Rotating before bounding: a compass model on a triangle with a tail

Each site has a spin ½ with Pauli matrices X, Y, Z, and a string is a product of these. Enclose the lowest eigenvalue E₀ of
  (a) H = −Z₁Z₂ − 3Y₁Y₃ − 3X₂X₃ − Z₃Z₄
  (b) H = 3Y₁Y₂ + 3Z₁Z₃ + 3X₂X₃ + 4Y₃Y₄
  (c) H = Y₁Y₂ + X₁X₃ + Z₂Z₃ + Y₃Y₄

Bounds, including intermediate ones, are rounded outwards (lower ones down, upper ones up). Percentages come from the rounded numbers as printed.

(a) A sum Σ aP of mutually anticommuting strings squares to Σ a², so it is at least −√(Σ a²). Splitting the terms into such groups,
  −3X₂X₃ − 3Y₁Y₃ − Z₃Z₄ ≥ −√(9 + 9 + 1) = −√19
  −Z₁Z₂ ≥ −1
and E₀ ≥ −1 − √19 ≥ −5.3589.

A unitary U = exp(iθG/2) keeps the spectrum but changes this bound, so G and θ can be chosen to improve it. A string P that anticommutes with G becomes U†PU = cP + i·sPG, where c = cos θ and s = sin θ. G = Z₁Y₂X₃ with c = 0.96, s = 0.28 sends
  −Z₁Z₂ → −0.96Z₁Z₂ − 0.28X₂X₃, −3X₂X₃ → −2.88X₂X₃ + 0.84Z₁Z₂, −Z₃Z₄ → −0.96Z₃Z₄ + 0.28Z₁Y₂Y₃Z₄
and gives H′ = −0.12Z₁Z₂ − 3.16X₂X₃ − 3Y₁Y₃ − 0.96Z₃Z₄ + 0.28Z₁Y₂Y₃Z₄.

Grouping again,
  −0.12Z₁Z₂ + 0.28Z₁Y₂Y₃Z₄ ≥ −0.305
  −3.16X₂X₃ − 3Y₁Y₃ − 0.96Z₃Z₄ ≥ −4.462
so E₀ ≥ −4.767.

For an upper bound, use the original H and take these blocks side by side (unnormalized, with Z = 1 on ↑):
  7|↑↑↑⟩ + 3|↑↓↓⟩ − 3|↓↑↓⟩ on sites 1, 2 and 3, with ⟨Z₃⟩ = ⟨Z₁Z₂⟩ = 31/67, ⟨Y₁Y₃⟩ = ⟨X₂X₃⟩ = 42/67
  |↑⟩ on site 4, with ⟨Z₄⟩ = 1
A term's mean is the product of its parts' means in the blocks. This gives ⟨H⟩ = −31/67 − 3·(42/67) − 3·(42/67) − 31/67 = −314/67 ≤ −4.6865.

Hence −4.767 ≤ E₀ ≤ −4.6865, a gap of 1.7% of the trial energy's depth below the spectrum's mean (at 0). Numerically (uncertified) E₀ ≈ −4.6904, so the lower bound has 95% of the slack.

(b) Grouping the terms,
  3X₂X₃ + 3Z₁Z₃ + 4Y₃Y₄ ≥ −√(9 + 9 + 16) = −√34
  3Y₁Y₂ ≥ −3
and E₀ ≥ −3 − √34 ≥ −8.8310.

G = Z₁X₃Y₄ with c = 0.6, s = −0.8 sends
  3Y₁Y₂ → 1.8Y₁Y₂ + 2.4X₁Y₂X₃Y₄, 3Z₁Z₃ → 1.8Z₁Z₃ + 2.4Y₃Y₄, 4Y₃Y₄ → 2.4Y₃Y₄ − 3.2Z₁Z₃
and gives H′ = 1.8Y₁Y₂ + 2.4X₁Y₂X₃Y₄ − 1.4Z₁Z₃ + 4.8Y₃Y₄ + 3X₂X₃.
G = X₁Z₂Y₄ with c = 0.6, s = 0.8 sends
  2.4X₁Y₂X₃Y₄ → 1.44X₁Y₂X₃Y₄ − 1.92X₂X₃, −1.4Z₁Z₃ → −0.84Z₁Z₃ + 1.12Y₁Z₂Z₃Y₄, 3X₂X₃ → 1.8X₂X₃ + 2.4X₁Y₂X₃Y₄
and gives H″ = 1.8Y₁Y₂ + 3.84X₁Y₂X₃Y₄ − 0.12X₂X₃ − 0.84Z₁Z₃ + 1.12Y₁Z₂Z₃Y₄ + 4.8Y₃Y₄.

Grouping again,
  1.8Y₁Y₂ − 0.12X₂X₃ − 0.84Z₁Z₃ ≥ −1.99
  3.84X₁Y₂X₃Y₄ + 1.12Y₁Z₂Z₃Y₄ + 4.8Y₃Y₄ ≥ −6.249
so E₀ ≥ −8.239.

For an upper bound, use the original H and start from the uniform mixture with Y₁Y₂ = Y₃Y₄ = −1. Apply U in turn for
  G = X₁Y₂Z₃, c₁ = 12/13, s₁ = −5/13
  G = Y₁Z₂X₃, c₂ = 12/13, s₂ = 5/13
Only products of the fixed strings have nonzero means in the starting state, so ⟨Y₁Y₂⟩ = ⟨Y₃Y₄⟩ = −c₁c₂ = −144/169, ⟨Z₁Z₃⟩ = s₁ = −5/13, ⟨X₂X₃⟩ = −c₁s₂ = −60/169. This gives ⟨H⟩ = 3·(−144/169) + 3·(−5/13) + 3·(−60/169) + 4·(−144/169) = −1383/169 ≤ −8.1834.

Hence −8.239 ≤ E₀ ≤ −8.1834, a gap of 0.68% of the trial energy's depth below the spectrum's mean (at 0). Numerically E₀ ≈ −8.1854, so the lower bound has 96% of the slack.

(c) Grouping the terms,
  X₁X₃ + Z₂Z₃ + Y₃Y₄ ≥ −√(1 + 1 + 1) = −√3
  Y₁Y₂ ≥ −1
and E₀ ≥ −1 − √3 ≥ −2.7321.

G = Z₁Y₂X₃ with c = 0.6, s = 0.8 sends
  Y₁Y₂ → 0.6Y₁Y₂ − 0.8X₁X₃, X₁X₃ → 0.6X₁X₃ + 0.8Y₁Y₂, Y₃Y₄ → 0.6Y₃Y₄ + 0.8Z₁Y₂Z₃Y₄
and gives H′ = 1.4Y₁Y₂ − 0.2X₁X₃ + Z₂Z₃ + 0.6Y₃Y₄ + 0.8Z₁Y₂Z₃Y₄.
G = Y₁X₂Z₃ with c = 0.6, s = 0.8 sends
  1.4Y₁Y₂ → 0.84Y₁Y₂ + 1.12Z₂Z₃, Z₂Z₃ → 0.6Z₂Z₃ − 0.8Y₁Y₂, 0.6Y₃Y₄ → 0.36Y₃Y₄ − 0.48Y₁X₂X₃Y₄
and gives H″ = 0.04Y₁Y₂ + 1.72Z₂Z₃ − 0.2X₁X₃ + 0.36Y₃Y₄ − 0.48Y₁X₂X₃Y₄ + 0.8Z₁Y₂Z₃Y₄.

Grouping again,
  0.04Y₁Y₂ − 0.2X₁X₃ − 0.48Y₁X₂X₃Y₄ ≥ −0.522
  1.72Z₂Z₃ + 0.8Z₁Y₂Z₃Y₄ + 0.36Y₃Y₄ ≥ −1.931
so E₀ ≥ −2.453.

For an upper bound, use the original H and take these blocks side by side:
  3|↑↑↑⟩ − 4i|↑↑↓⟩ + 2i|↑↓↑⟩ − 2|↓↑↓⟩ + 4|↓↓↑⟩ − 3i|↓↓↓⟩ on sites 1, 2 and 3, with ⟨Y₃⟩ = ⟨Y₁Y₂⟩ = −24/29, ⟨X₁X₃⟩ = −12/29, ⟨Z₂Z₃⟩ = −11/29
  |↑⟩ + i|↓⟩ on site 4, with ⟨Y₄⟩ = 1
This gives ⟨H⟩ = −24/29 − 12/29 − 11/29 − 24/29 = −71/29 ≤ −2.4482.

Hence −2.453 ≤ E₀ ≤ −2.4482, a gap of 0.20% of the trial energy's depth below the spectrum's mean (at 0). Numerically E₀ ≈ −2.44949, so the lower bound has 73% of the slack.